Three different atoms in a one-dimensional trap

Atoms A, B and C of masses 3, 4 and 1 move on a continuous line, each in a harmonic trap with ħ = ω = 1. Pairs repel by gδ(x − x′), with g(AB) = 10, g(AC) = 3 and g(BC) = 2. E is the third level of even parity of the internal motion, without the centre of mass's ½.

Bounds are rounded outwards (lower ones down, upper ones up). Gaps come from the printed numbers.

In mass-scaled coordinates this is a plane oscillator, where a pair of reduced mass μ makes a δ line of strength γ = g√μ: 10√(12/7) = 13.093 for AB, 3√(3/4) = 2.5981 for AC and 2√(4/5) = 1.7889 for BC. Each ordering fills a wedge of angle φ, with cos²φ = (12/7) × (3/4)/3² = 1/7 (67.792°) for BAC, cos²φ = (12/7) × (4/5)/4² = 3/35 (72.976°) for ABC and cos²φ = (3/4) × (4/5)/1² = 3/5 (39.232°) for ACB. Free levels are 1, 3, 3, 3, 5, 5, 5, 5, …, and hard cores on all three pairs give 3 + 180°/72.976° in ABC, so 3 ≤ E ≤ 5.467.

In the free states with (2, 0), (1, 1) and (0, 2) quanta along and across AB, √π V = 13.093 × [[1, 0, 0], [0, 0, 0], [0, 0, 1/2]] + 2.5981 × [[19/49, −0.1414, 9/49], [−0.1414, 18/49, 0.3888], [9/49, 0.3888, 73/98]] + 1.7889 × [[0.4253, 0.1470, 0.1176], [0.1470, 0.2351, −0.3450], [0.1176, −0.3450, 0.8396]] ≈ [[14.861, −0.104, 0.688], [−0.104, 1.375, 0.393], [0.688, 0.393, 9.984]], with eigenvalues 1.356, 9.908 and 14.956, so first order estimates 3 + 9.908/√π = 8.590, beyond even the hard-core value.

Weinstein weakens each line by letting it act on only n Hermite modes. With G their free resolvent, each negative eigenvalue of 1/γ + G(ε) is a level lifted above ε. Take ε = 3.48 and the mode exp(−x²/2), which leaves 2.98 for the motion across. On one line G = Γ(−1.24)/2Γ(−0.74) = −0.43332. Between lines √π G = Σⱼ C(2j, j) 4⁻ʲ cos²ʲφ/(2j + 1 − ε):
AB and AC: −1/2.48 − (1/14)/0.48 + (3/392)/1.52 + (5/5488)/3.52 + 0.000114/5.52 + …, so the whole series gives G = −0.30845
AB and BC: −1/2.48 − (3/70)/0.48 + (27/9800)/1.52 + 0.000197/3.52 + 1.48×10⁻⁵/5.52 + …, so G = −0.27681
AC and BC: −1/2.48 − (3/10)/0.48 + (27/200)/1.52 + (27/400)/3.52 + (567/16000)/5.52 + …, so G = −0.51294.
On AB, AC and BC, 1/γ + G = [[0.07638 − 0.43332, −0.30845, −0.27681], [−0.30845, 0.38490 − 0.43332, −0.51294], [−0.27681, −0.51294, 0.55902 − 0.43332]], with eigenvalues −0.838, −0.00052 and 0.559. Of four free levels under 3.48, two can stay, so E ≥ 3.48. At 3.53, [[−0.291, −0.296, −0.268], [−0.296, 0.018, −0.473], [−0.268, −0.473, 0.192]] lifts one of four, too few.

Rayleigh–Ritz with polynomials in each wedge's polar coordinates gives upper bounds. Gaps are relative to the shift from 3, about 1.41.
n | trial functions | lower | upper | gap | time
1 | hard cores | 3.48 | 5.47 | 141% | 0.11 s
2 | 19 | 4.29 | 4.62 | 23% | 0.13 s
4 | 61 | 4.4120 | 4.4134 | 0.099% | 0.15 s
8 | 127 | 4.41297 | 4.41323 | 0.018% | 0.23 s
16 | 271 | 4.413155 | 4.413221 | 0.0047% | 0.51 s
32 | 433 | 4.413200 | 4.413221 | 0.0015% | 1.1 s
So 4.413200 ≤ E ≤ 4.413221. Eight modes give 3.805 without AB (whose trial ⟨V⟩ is 0.042), 4.092 without AC (whose trial ⟨V⟩ is 0.206) and 4.024 without BC (whose trial ⟨V⟩ is 0.294).

The same methods enclose the other low levels of this symmetry.
level | free | bounds (lower at n = 8) | all cores hard
lowest | 1 | [2.9783, 2.9796] | 1 + 180°/72.976° ≈ 3.467 in ABC
second | 3 | [3.370166, 3.370225] | 1 + 180°/67.792° ≈ 3.655 in BAC
fourth | 3 | [4.8999, 4.9039] | 1 + 180°/39.232° ≈ 5.588 in ACB
fifth | 5 | [5.33448, 5.33465] | 3 + 180°/67.792° ≈ 5.655 in BAC
sixth | 5 | [5.640839, 5.640844] | 1 + 360°/72.976° ≈ 5.933 in ABC

Scaling all couplings:
g(AB), g(AC), g(BC) | lower at n = 16 | upper
1, 0.3, 0.2 | 3.471762 | 3.471784
5, 1.5, 1 | 4.088106 | 4.088140
20, 6, 4 | 4.813702 | 4.813748
100, 30, 20 | 5.397980 | 5.398057